A lower bound worked in full for nitrous oxide (N₂O), (4e, 4o)

The model geometry is linear, with these bond lengths in Å: N1–N2 1.13; N2–O 1.17. H is the Coulomb Hamiltonian of 4 electrons in the 4 natural orbitals of a ¹A₁ CASSCF/cc-pVTZ solution, with 9 inner orbitals (7 a₁, 1 b₁, 1 b₂) kept full.

Orbitals (C2v labels; main atomic weights):
1 (b₁), 2 (b₂): mixed π; N1 2p 56%, N2 2p 31%
3 (b₁), 4 (b₂): π*(N1–N2, N2–O); N1 2p 43%, N2 2p 43%

With E_pq = Σ_σ a†_pσ a_qσ, and leaving out the constant energy of the nuclei and inner orbitals, H = Σ h_pq E_pq + ½ Σ (pq|rs)(E_pq E_rs − δ_qr E_ps). The integrals below, rounded to whole millihartrees (mEh), define this finite model, whose lower bounds say nothing about the continuum. Those not related to them by permutation symmetry are zero.
h₁₁ = −2060, h₂₂ = −2060, h₃₃ = −1679, h₄₄ = −1679, h₁₃ = 133, h₂₄ = −133
(11|11) = 535, (22|22) = 535, (33|33) = 591, (44|44) = 591, (11|22) = 495, (11|33) = 547, (11|44) = 510, (22|33) = 510, (22|44) = 547, (33|44) = 547
(12|12) = 20, (13|13) = 170, (14|14) = 15, (23|23) = 15, (24|24) = 170, (34|34) = 22
(11|13) = −51, (11|24) = 42, (12|14) = 4, (12|23) = −4, (12|34) = −19, (13|22) = −42, (13|24) = −140, (13|33) = −35, (13|44) = −29, (14|23) = −15, (14|34) = −3, (22|24) = 51, (23|34) = 3, (24|33) = 29, (24|44) = 35

Enclose its lowest singlet energy E by a trial state and a certificate short enough to check.

Energy bounds are rounded outwards (lower ones down, upper ones up), and floors on eigenvalues and the certificate's constant are rounded down. Gaps come from the printed energies.

The determinant Φ with occupations |2200⟩ has E₀ = 2h₁₁ + 2h₂₂ + (11|11) + (22|22) + 4(11|22) − 2(12|12) = −5230. These orthogonal functions have its spin:
E₃₁E₄₂Φ, with squared norm 4 and coupling to Φ 4(13|24) − 2(14|23) = −530
E₃₁²Φ/2, with coupling to Φ (13|13) = 170, lies −2h₁₁ + 2h₃₃ − (11|11) + (33|33) − 4(11|22) + 4(22|33) + 2(12|12) − 2(23|23) = 888 above it
E₄₂²Φ/2, with coupling to Φ (24|24) = 170
E₃₁²E₄₂²Φ/4, with coupling to Φ 0
On Φ and these, H − E₀ has the lower triangle [0; −530, 4848; 170, −522, 888; 170, −522, 0, 888; 0, −530, 170, 170, 1840]. The coefficients 1, 0.08, −0.14, −0.14, 0.05 give E ≤ −5230 − 95.1776/1.0673 ≤ −5319.17. Full CI, which is numerically exact, gives E ≤ −5321.485, so the correlation energy E₀ − E is 91.485 mEh.

On 4 electrons, H is a sum over pairs of K = (h + h′)/3 + v, where h and h′ act on the pair's two electrons and v is their repulsion. A singlet has on average 3 singlet and 3 triplet pairs. Each costs at least K's lowest eigenvalue for its spin (the D condition). The normalized pair 11 has 2×(−2060)/3 + 535 = −838.3, and 12 has (−2060 − 2060)/3 + 495 ± 20. Here are K's blocks, as rounded lower triangles, each with a floor on its eigenvalues that was proved by exact elimination.
Singlet 11, 13, 22, 24, 33, 44: [−838.3; −9.4, −529.3; 20.0, −5.7, −838.3; 5.7, −34.0, 9.4, −529.3; 170.0, 13.2, 15.0, 4.2, −528.3; 15.0, −4.2, 170.0, −13.2, 22.0, −528.3] ≥ −923.2
Singlet 12, 14, 23, 34: [−858.3; 1.7, −721.3; −1.7, −159.0, −721.3; −155.0, 12.3, −12.3, −550.3] ≥ −923.1
Triplet 12, 14, 23, 34: [−898.3; −6.3, −751.3; −6.3, 121.0, −751.3; −125.0, 18.3, 18.3, −594.3] ≥ −943.2
Triplet 13, 24: [−869.3; −4.0, −869.3] ≥ −873.4
So E ≥ −3×923.2 − 3×943.2 = −5599.2, a gap of 304% of the correlation energy.

Holes give the Q condition. The full shell has the Fock elements F₁₁ = −2060 + 535 + 2×495 − 20 + 2×547 − 170 + 2×510 − 15 = 1374, F₂₂ = −2060 + 535 + 2×495 − 20 + 2×510 − 15 + 2×547 − 170 = 1374, F₃₃ = −1679 + 591 + 2×547 − 170 + 2×510 − 15 + 2×547 − 22 = 1913, F₄₄ = −1679 + 591 + 2×510 − 15 + 2×547 − 170 + 2×547 − 22 = 1913, F₁₃ = −88 and F₂₄ = 88, and the energy tr(h + F) = −904. Its 4 holes have −F for h and the same repulsion, and form 3 singlet and 3 triplet pairs.
Singlet 11, 13, 22, 24, 33, 44: [−381.0; −30.6, −378.7; 20.0, −5.7, −381.0; 5.7, −34.0, 30.6, −378.7; 170.0, −8.0, 15.0, 4.2, −684.3; 15.0, −4.2, 170.0, 8.0, 22.0, −684.3] ≥ −771.4
Singlet 12, 14, 23, 34: [−401.0; 16.7, −570.7; −16.7, −159.0, −570.7; −155.0, −2.7, 2.7, −706.3] ≥ −771.4
Triplet 12, 14, 23, 34: [−441.0; 8.7, −600.7; 8.7, 121.0, −600.7; −125.0, 3.3, 3.3, −750.3] ≥ −794.8
Triplet 13, 24: [−718.7; −4.0, −718.7] ≥ −722.7
So E ≥ −904 − 3×771.4 − 3×794.8 = −5602.6, a gap of 307%.

Subtracting squares first does better. Let γ_pq = ⟨E_pq⟩ and Γ_pq,rs = Σ_στ ⟨a†_pσ a†_qτ a_sτ a_rσ⟩ = Γ_qp,sr = Γ_rs,pq in a real state, so that ⟨H⟩ = Σ h_pq γ_pq + ½ Σ (pr|qs) Γ_pq,rs. ‖B‖² is ⟨B†B⟩ summed over any spin components, P†_pq = a†_p↑a†_q↓ + a†_q↑a†_p↓ (one term if p = q), and σ_pq = a†_p σ a_q with Pauli's matrices.
s₁ = ‖E₂₄ − 0.96E₁₃ + 0.31E₄₂ − 0.31E₃₁‖² = 0.0961γ₁₁ + 0.0961γ₂₂ + 0.9216γ₃₃ + γ₄₄ + 1.0177Γ₁₃,₃₁ + 1.0961Γ₂₄,₄₂ + 0.5952Γ₁₁,₃₃ − 1.2152Γ₁₂,₃₄ − 2.1122Γ₁₄,₃₂ + 0.62Γ₂₂,₄₄
s₂ = ‖P†₂₂ + 0.98P†₁₁ + 0.2P†₃₃ + 0.2P†₄₄‖² = 2.0404 − 0.9604γ₁₁ − γ₂₂ − 0.04γ₃₃ − 0.04γ₄₄ + 0.4802Γ₁₁,₁₁ + 0.5Γ₂₂,₂₂ + 0.02Γ₃₃,₃₃ + 0.02Γ₄₄,₄₄ + 0.98Γ₁₁,₂₂ + 0.196Γ₁₁,₃₃ + 0.196Γ₁₁,₄₄ + 0.2Γ₂₂,₃₃ + 0.2Γ₂₂,₄₄ + 0.04Γ₃₃,₄₄
s₃ = ‖E₃₄ − 0.94E₁₂ − 0.93E₁₄‖² = 0.8836γ₂₂ + 1.8649γ₄₄ + 1.7484γ₂₄ + 0.8836Γ₁₂,₂₁ + 0.8649Γ₁₄,₄₁ + Γ₃₄,₄₃ + 1.7484Γ₁₂,₄₁ − 1.88Γ₁₄,₂₃ − 1.86Γ₁₄,₄₃
s₄ = ‖P†₂₂ + 0.71P†₂₄ − 0.27P†₁₃‖² = 2.154 − 0.0729γ₁₁ − 1.5041γ₂₂ − 0.0729γ₃₃ − 0.5041γ₄₄ − 1.42γ₂₄ + 0.0729Γ₁₃,₁₃ + 0.0729Γ₁₃,₃₁ + 0.5Γ₂₂,₂₂ + 0.5041Γ₂₄,₂₄ + 0.5041Γ₂₄,₄₂ − 0.54Γ₁₃,₂₂ − 0.3834Γ₁₃,₂₄ − 0.3834Γ₁₃,₄₂ + 1.42Γ₂₂,₂₄
s₅ = ‖E₄₃ − 0.92E₂₁ + 0.76E₂₃‖² = 0.8464γ₁₁ + 1.5776γ₃₃ − 1.3984γ₁₃ + 0.8464Γ₁₂,₂₁ + 0.5776Γ₂₃,₃₂ + Γ₃₄,₄₃ − 1.3984Γ₁₂,₂₃ − 1.84Γ₁₄,₂₃ + 1.52Γ₂₃,₃₄
s₆ = ‖P†₁₁ − 0.99P†₂₂ + 0.12P†₃₃ − 0.11P†₄₄‖² = 2.0066 − γ₁₁ − 0.9801γ₂₂ − 0.0144γ₃₃ − 0.0121γ₄₄ + 0.5Γ₁₁,₁₁ + 0.49005Γ₂₂,₂₂ + 0.0072Γ₃₃,₃₃ + 0.00605Γ₄₄,₄₄ − 0.99Γ₁₁,₂₂ + 0.12Γ₁₁,₃₃ − 0.11Γ₁₁,₄₄ − 0.1188Γ₂₂,₃₃ + 0.1089Γ₂₂,₄₄ − 0.0132Γ₃₃,₄₄
s₇ = ‖E₁₄ − 0.58E₁₂ + 0.38E₃₄‖² = 0.3364γ₂₂ + 1.1444γ₄₄ − 1.16γ₂₄ + 0.3364Γ₁₂,₂₁ + Γ₁₄,₄₁ + 0.1444Γ₃₄,₄₃ − 1.16Γ₁₂,₄₁ − 0.4408Γ₁₄,₂₃ + 0.76Γ₁₄,₄₃
s₈ = ‖E₁₃ + 0.97E₂₄ − 0.03E₄₂ − 0.02E₃₁‖² = 0.0004γ₁₁ + 0.0009γ₂₂ + γ₃₃ + 0.9409γ₄₄ + 1.0004Γ₁₃,₃₁ + 0.9418Γ₂₄,₄₂ − 0.04Γ₁₁,₃₃ − 0.0988Γ₁₂,₃₄ + 1.9412Γ₁₄,₃₂ − 0.0582Γ₂₂,₄₄
s₉ = ‖σ₁₃ − 0.98σ₂₄ − 0.2σ₃₁ + 0.19σ₄₂‖² = 0.12γ₁₁ + 0.1083γ₂₂ + 3γ₃₃ + 2.8812γ₄₄ − 2.08Γ₁₃,₁₃ − 1.04Γ₁₃,₃₁ − 1.993Γ₂₄,₂₄ − 0.9965Γ₂₄,₄₂ + 1.2Γ₁₁,₃₃ − 0.772Γ₁₂,₃₄ − 1.544Γ₁₂,₄₃ + 4.072Γ₁₄,₂₃ + 2.036Γ₁₄,₃₂ + 1.1172Γ₂₂,₄₄
s₁₀ = ‖E₂₃ + 0.54E₂₁ − 0.26E₄₃‖² = 0.2916γ₁₁ + 1.0676γ₃₃ + 1.08γ₁₃ + 0.2916Γ₁₂,₂₁ + Γ₂₃,₃₂ + 0.0676Γ₃₄,₄₃ + 1.08Γ₁₂,₂₃ − 0.2808Γ₁₄,₂₃ − 0.52Γ₂₃,₃₄

In ⟨H⟩ − 202s₁ − 41s₂ − 20.7s₃ − 11s₄ − 23.4s₅ − 23s₆ − 22.4s₇ − 47s₈ − 13s₉ − 15.7s₁₀, these coefficients change:
constant: −2.0404×41 − 2.154×11 − 2.0066×23 ≥ −153.51
γ₁₁: −2060 − 0.0961×202 + 0.9604×41 + 0.0729×11 − 0.8464×23.4 + 23 − 0.0004×47 − 0.12×13 − 0.2916×15.7 ≈ −2042.2
γ₂₂: −2060 − 0.0961×202 + 41 − 0.8836×20.7 + 1.5041×11 + 0.9801×23 − 0.3364×22.4 − 0.0009×47 − 0.1083×13 ≈ −2026.6
γ₃₃: −1679 − 0.9216×202 + 0.04×41 + 0.0729×11 − 1.5776×23.4 + 0.0144×23 − 47 − 3×13 − 1.0676×15.7 ≈ −2002.07
γ₄₄: −1679 − 202 + 0.04×41 − 1.8649×20.7 + 0.5041×11 + 0.0121×23 − 1.1444×22.4 − 0.9409×47 − 2.8812×13 ≈ −2019.45
γ₁₃: 266 + 1.3984×23.4 − 1.08×15.7 ≈ 281.77
γ₂₄: −266 − 1.7484×20.7 + 1.42×11 + 1.16×22.4 ≈ −260.59
Γ₁₁,₁₁: 267.5 − 0.4802×41 − 0.5×23 ≈ 236.31
Γ₁₂,₂₁: 20 − 0.8836×20.7 − 0.8464×23.4 − 0.3364×22.4 − 0.2916×15.7 ≈ −30.21
Γ₁₃,₁₃: 547 − 0.0729×11 + 2.08×13 ≈ 573.24
Γ₁₃,₃₁: 170 − 1.0177×202 − 0.0729×11 − 1.0004×47 + 1.04×13 ≈ −69.88
Γ₁₄,₄₁: 15 − 0.8649×20.7 − 22.4 ≈ −25.3
Γ₂₂,₂₂: 267.5 − 0.5×41 − 0.5×11 − 0.49005×23 ≈ 230.23
Γ₂₃,₃₂: 15 − 0.5776×23.4 − 15.7 ≈ −14.22
Γ₂₄,₂₄: 547 − 0.5041×11 + 1.993×13 ≈ 567.36
Γ₂₄,₄₂: 170 − 1.0961×202 − 0.5041×11 − 0.9418×47 + 0.9965×13 ≈ −88.27
Γ₃₃,₃₃: 295.5 − 0.02×41 − 0.0072×23 ≈ 294.51
Γ₃₄,₄₃: 22 − 20.7 − 23.4 − 0.1444×22.4 − 0.0676×15.7 ≈ −26.4
Γ₄₄,₄₄: 295.5 − 0.02×41 − 0.00605×23 ≈ 294.54
Γ₁₁,₂₂: 20 − 0.98×41 + 0.99×23 = 2.59
Γ₁₁,₃₃: 170 − 0.5952×202 − 0.196×41 − 0.12×23 + 0.04×47 − 1.2×13 ≈ 25.25
Γ₁₁,₄₄: 15 − 0.196×41 + 0.11×23 ≈ 9.49
Γ₁₂,₂₃: −8 + 1.3984×23.4 − 1.08×15.7 ≈ 7.77
Γ₁₂,₃₄: −280 + 1.2152×202 + 0.0988×47 + 0.772×13 = −19.85
Γ₁₂,₄₁: 8 − 1.7484×20.7 + 1.16×22.4 ≈ −2.21
Γ₁₂,₄₃: −30 + 1.544×13 ≈ −9.93
Γ₁₃,₂₂: −8 + 0.54×11 = −2.06
Γ₁₃,₂₄: −38 + 0.3834×11 ≈ −33.78
Γ₁₃,₄₂: −30 + 0.3834×11 ≈ −25.78
Γ₁₄,₂₃: −38 + 1.88×20.7 + 1.84×23.4 + 0.4408×22.4 − 4.072×13 + 0.2808×15.7 ≈ 5.32
Γ₁₄,₃₂: −280 + 2.1122×202 − 1.9412×47 − 2.036×13 = 28.96
Γ₁₄,₄₃: −6 + 1.86×20.7 − 0.76×22.4 ≈ 15.48
Γ₂₂,₂₄: 102 − 1.42×11 = 86.38
Γ₂₂,₃₃: 15 − 0.2×41 + 0.1188×23 ≈ 9.53
Γ₂₂,₄₄: 170 − 0.62×202 − 0.2×41 − 0.1089×23 + 0.0582×47 − 1.1172×13 ≈ 22.27
Γ₂₃,₃₄: 6 − 1.52×23.4 + 0.52×15.7 ≈ −21.4
Γ₃₃,₄₄: 22 − 0.04×41 + 0.0132×23 ≈ 20.66
Sharing each, unrounded, among its equal moments gives new integrals, and a new K.
Singlet 11, 13, 22, 24, 33, 44: [−888.84; −5.71, −844.73; 2.59, −1.46, −890.61; 5.66, −29.78, −0.34, −869.59; 25.25, 16.92, 9.53, 4.24, −745.68; 9.49, −4.24, 22.27, −11.92, 20.66, −757.22] ≥ −894.95
Singlet 12, 14, 23, 34: [−891.48; −2.54, −869.19; 8.84, 17.14, −847.11; −14.89, 25.70, −25.13, −819.90] ≥ −894.89
Triplet 12, 14, 23, 34: [−831.06; −0.33, −818.58; −1.08, −11.82, −818.67; −4.96, 10.22, 3.73, −767.11] ≥ −832.05
Triplet 13, 24: [−704.97; −4.00, −693.05] ≥ −706.20
So E ≥ −153.51 − 3×894.95 − 3×832.05 = −5334.51, a gap of 14%, and with the short trial state −5334.51 ≤ E ≤ −5319.17.

What each square buys, with the weights optimized afresh each time:
square | E ≥ with those up to it | E ≥ with all but it
s₁ | −5380.3 | −5581
s₂ | −5356.7 | −5365.7
s₃ | −5354.0 | −5348.6
s₄ | −5345.7 | −5335.6
s₅ | −5339.5 | −5343.3
s₆ | −5338.3 | −5337.1
s₇ | −5337.2 | −5336.0
s₈ | −5336.7 | −5336.6
s₉ | −5334.7 | −5336.7
s₁₀ | −5332.2 | −5334.7

A semidefinite program over all squares of aa, a†a† and a†a (DQG) certifies −5324.66 (a gap of 3.5%, in 0.03 s). Adding T1 and T2′, the sums of two squares of cubic operators whose three-electron terms cancel, gives −5322.478 (a gap of 1.1%, in 0.04 s).